The transverse-field Ising model on an 11-site fragment of the triangular lattice, at Γ = 1

With Pauli matrices on 11 sites, H = C − Γ Σ Xᵢ and C = Σ J ZᵢZⱼ over 16 bonds:
J = 1 on 1–2, 1–3, 2–3, 3–5, 3–6, 4–5, 4–8, 4–9, 5–6, 5–9, 6–7, 6–10, 7–10, 7–11, 8–9, 10–11
Bound the lowest energy E₀.

Bounds are rounded outwards (lower ones down, upper ones up), and the values g(b) are rounded down before they are summed. Errors come from the printed bounds.

C is least, −8, in 18 configurations, such as {1,5,7,8,10} down, which frustrates 2–3, 3–6, 4–9, 7–10. So −8 − 11×1 = −19 ≤ E₀ ≤ −11, the energy with every X = 1. Give each site half of its bonds' energy, of size at most ½Σ|J|. Xᵢ anticommutes with that, so E₀ ≥ −4×√(1² + 1²) − 4×√(1² + 1.5²) − 3×√(1² + 2²) ≥ −19.577. That ignores frustration. Sharing out only 0.4C, and bounding the rest by C's minimum, E₀ ≥ −0.6×8 − 4×√(1² + 0.4²) − 4×√(1² + 0.6²) − 3×√(1² + 0.8²) ≥ −17.615.

No off-diagonal element is positive, so E₀ ≥ min Hψ/ψ over configurations, for any ψ > 0 (Barta). Take ψ = r^(C/2) with r = 0.71. If flipping site i raises C by 2bᵢ, then Hψ/ψ = Σ g(bᵢ) with g(b) = −b/2 − 0.71ᵇ, which is at least −2.255 at b = 4, −1.858 at 3, −1.505 at 2, −1.21 at 1, −1 at 0, −0.909 at −1, −0.984 at −2, −1.294 at −3, −1.936 at −4. The worst configuration at each value of C:
C | configurations | down spins of the worst | Hψ/ψ
−8 | 18 | {1,5,7,8,10} | g(4) + 4g(2) + 4g(1) + 2g(0) ≥ −15.115
−6 | 144 | {1,5,7,8} | g(4) + g(3) + 2g(2) + 2g(1) + 4g(0) + g(−1) ≥ −14.452
−4 | 372 | {5,7,8,10} | g(4) + 3g(2) + 4g(1) + 3g(−2) ≥ −14.562
−2 | 384 | {5,7,8} | g(4) + g(3) + g(2) + 2g(1) + 2g(0) + g(−1) + 3g(−2) ≥ −13.899
0 | 350 | {1,5,8} | g(4) + 2g(2) + 2g(1) + 2g(0) + 2g(−2) + 2g(−3) ≥ −14.241
2 | 352 | {4,7,9} | g(3) + g(2) + 2g(1) + 2g(0) + g(−1) + 3g(−2) + g(−4) ≥ −13.58
4 | 184 | {7,8,10} | 2g(2) + 2g(1) + g(0) + 2g(−1) + 2g(−2) + 2g(−4) ≥ −14.088
6 | 128 | {7,8} | g(3) + g(2) + g(0) + 3g(−1) + 3g(−2) + 2g(−4) ≥ −13.914
8 | 78 | {1…7,9,10} | 2g(2) + 4g(−1) + 2g(−2) + 3g(−4) ≥ −14.422
10 | 16 | {4} | g(3) + g(0) + g(−1) + 4g(−2) + 2g(−3) + 2g(−4) ≥ −14.163
12 | 20 | {8} | g(2) + 2g(−1) + 3g(−2) + 2g(−3) + 3g(−4) ≥ −14.671
16 | 2 | {} | 4g(−2) + 4g(−3) + 3g(−4) ≥ −14.92
So Barta's bound is E₀ ≥ −15.115.

The eigenvector certifies −13.71368 ≤ E₀ ≤ −13.71367. It has mean X ≈ 0.81, and weight ≈ 0.18 on the 18 minima of C. Optimized Barta and Rayleigh bounds, with sizes counted after symmetry, and errors from that upper end relative to the 2.71367 that it gains below −11:
  log ψ ∝ C (1 parameter): −15.096 (51%) and −13.577 (5.0%)
  a weight per bond (7 parameters): −14.425 (26%) and −13.637 (2.8%)
  + ZᵢZⱼ at distance 2 (11 parameters, 0.1 s): −13.913 (7.3%) and −13.703 (0.39%)
  + all ZᵢZⱼ (18 parameters, 0.1 s): −13.847 (4.9%) and −13.7100 (0.14%)
  + any function of each bᵢ (23 parameters, 0.1 s): −13.789 (2.8%) and −13.7124 (0.047%)
Minimizing ⟨H⟩ subject only to ⟨O†O⟩ ≥ 0 needs no enumeration. It gives −14.069 (13%; 59 moments) with O spanned by 1 and single Paulis, −14.064 (13%; 121 moments) with bond ZZ too and −13.727 (0.49%; 625 moments, 0.7 s) with all bond strings.

The two simple lower bounds at other fields, each retuned, with wC shared out among the sites and the rest bounded by C's minimum:
Γ | w | anticommutation ≥ | r | Barta ≥ | E₀ ≤
0.25 | 0.1 | −10.41 | 0.493 | −9.26 | −8.72
3 | 1 | −36.89 | 0.8633 | −34.97 | −34.12
10 | 1 | −111.25 | 0.9529 | −110.69 | −110.37